Two-sided bounds on the ionization energies of HSeF

HSeF lies in the yz plane, with z pointing from Se to F and H on the +y side. It has Se–H = 1.48 Å, Se–F = 1.78 Å and ∠HSeF = 95°. Ĥ is the Coulomb Hamiltonian of 14 electrons (30 more are frozen) in 9 orbitals: 12a′² 13a′² 14a′² 5a″² 15a′² 16a′² 6a″² of Hartree–Fock (RHF) in cc-pVDZ, and the 2 virtual combinations closest to the STO-3G space. Its rounded integrals define a finite-basis problem, not the continuum one. Energies are in eV, with totals counted from E(RHF) = −2499.794 Eh. The Fock levels are 12a′ −42.44 (91% on F), 13a′ −25.35 (73% on Se), 14a′ −17.94 (75% on F), 5a″ −17.61 (93% on F), 15a′ −16.93 (73% on F), 16a′ −13.65 (59% on Se), 6a″ −10.11 (93% on Se), 17a′ 5.00 (73% on Se) and 18a′ 8.59. Percentages are uncertified weights of orbitals on atoms and, below, of vectors in excitations i → a of the RHF determinant (only the largest are listed).

ψ is the lowest of 302 ¹A′ states (in Cs). Bound the vertical ionization energies I₁ ≤ I₂ ≤ …, counted within each symmetry, to ²A″ and ²A′ states of HSeF⁺ in the same orbitals, with trial spaces of up to n + 1 holes and n particles (1h, 2h1p, …) and sharp floors under higher levels. Bounds are rounded outwards. Widths are taken from the printed bounds; other table entries, intermediate steps and diagnostics use unrounded values.

As exceptions, the intervals for I + ε and comparisons between bounds come from the printed numbers. In the tables, the Ritz value θ₁ is an upper bound, and so is rounded up.

A converged Temple bound fixes ψ's energy at −1.2131. Counted from there, Ritz values θ_j are upper bounds on I_j. Let W be the Gram matrix of their residuals, with W₁₁ = σ₁². Let β_m be level m + 1, rounded down after an untimed diagonalization and proved by a Cholesky factorization, so that I_(m+1) ≥ β_m. If θ_m < β_m, the eigenvalues of the m×m matrix θ_j δ_jk − W_jk/√((β_m − θ_j)(β_m − θ_k)) are lower bounds on I₁ to I_m (Lehmann; Temple for m = 1).

²A″ has 910 states, beginning with 93% 6a″ hole, 82% 5a″ hole, 37% 16a′ 6a″ → 17a′ and 58% 16a′ 6a″ → 17a′, and β₁ = 14.89, β₂ = 16.30 and β₃ = 17.17. The bare 6a″ hole has θ = 10.108 + 1.213, and 25% of its variance is from 2h1p terms; its largest part is 11% 15a′² 6a″ → 17a′². At 3h2p, θ₁ = 9.535, θ₂ = 15.002, W₁₁ = 2.848, W₂₂ = 5.236 and |W₁₂| = 0.1753. Temple gives I₁ ≥ 9.535 − 2.848/(14.89 − 9.535) ≈ 9.00. For m = 2 the diagonal is 9.535 − 2.848/6.765 = 9.11 and 15.002 − 5.236/1.298 = 10.97, and the coupling 0.1753/√(6.765×1.298) = 0.0592, so I₁ ≥ 9.11 and I₂ ≥ 10.97.
space | size | ms | θ₁ | σ₁ | I₁ ≥ (m = 1) | I₁ ≥ (m = 2) | I₁ ≥ (m = 3) | I₂ without β₁
1h | 2 | 2 | 11.33 | 7.43 | −4.15 | – | – | ≤ 18.83
2h1p | 42 | 3 | 10.68 | 6.32 | 1.20 | −24.61 | – | [4.06, 15.67]
3h2p | 270 | 7 | 9.54 | 1.69 | 9.00 | 9.11 | −13.88 | [10.97, 15.01]
4h3p | 670 | 43 | 9.51 | 1.08 | 9.28 | 9.32 | 9.34 | [14.69, 14.91]
At 4h3p, m = 3 is 1.4 times as tight as Temple. At 3h2p, m = 3 is 43 times looser than Temple.

²A′ has 980 states, beginning with 88% 16a′ hole, 71% 6a″² → 17a′, 59% 15a′ hole and 57% 14a′ hole, and β₁ = 14.64, β₂ = 15.15 and β₃ = 16.20. The bare 16a′ hole has θ = 13.652 + 1.213, and 43% of its variance is from 2h1p terms; its largest part is 13% 14a′ 15a′ → 17a′. At 3h2p, Temple gives I₁ ≥ 12.985 − 1.594²/(14.64 − 12.985) ≈ 11.44.
space | size | ms | θ₁ | σ₁ | I₁ ≥ (m = 1) | I₁ ≥ (m = 2) | I₁ ≥ (m = 3) | I₃ without β₂
1h | 5 | 4 | 14.87 | 7.41 | – | – | – | ≤ 19.16
2h1p | 63 | 4 | 13.76 | 5.42 | −19.41 | – | −270 | [2.06, 16.08]
3h2p | 318 | 10 | 12.99 | 1.59 | 11.44 | −291 | 1.50 | [12.44, 15.23]
4h3p | 730 | 56 | 12.95 | 0.576 | 12.74 | 11.77 | 12.84 | [14.79, 15.16]
At 4h3p, m = 3 is 1.9 times as tight as Temple. At 3h2p, m = 2 is 200 times looser than Temple.

The best bounds, including those from β, compare with Koopmans' theorem (ε is the Fock level, as rounded) as follows, for the distinct tabulated levels enclosed to within 2 eV:
state | largest part | I | width/I | Koopmans' −ε | I + ε
1 ²A″ | 93% 6a″ hole | [9.34, 9.51] | 1.8% | 10.11 | [−0.77, −0.60]
1 ²A′ | 88% 16a′ hole | [12.84, 12.95] | 0.85% | 13.65 | [−0.81, −0.70]
2 ²A″ | 82% 5a″ hole | [14.89, 14.91] | 0.13% | 17.61 | [−2.72, −2.70]
3 ²A′ | 59% 15a′ hole | [15.15, 15.16] | 0.066% | 16.93 | [−1.78, −1.77]

So 2 ²A″ lies at least 0.24 eV below 3 ²A′, against Koopmans' order.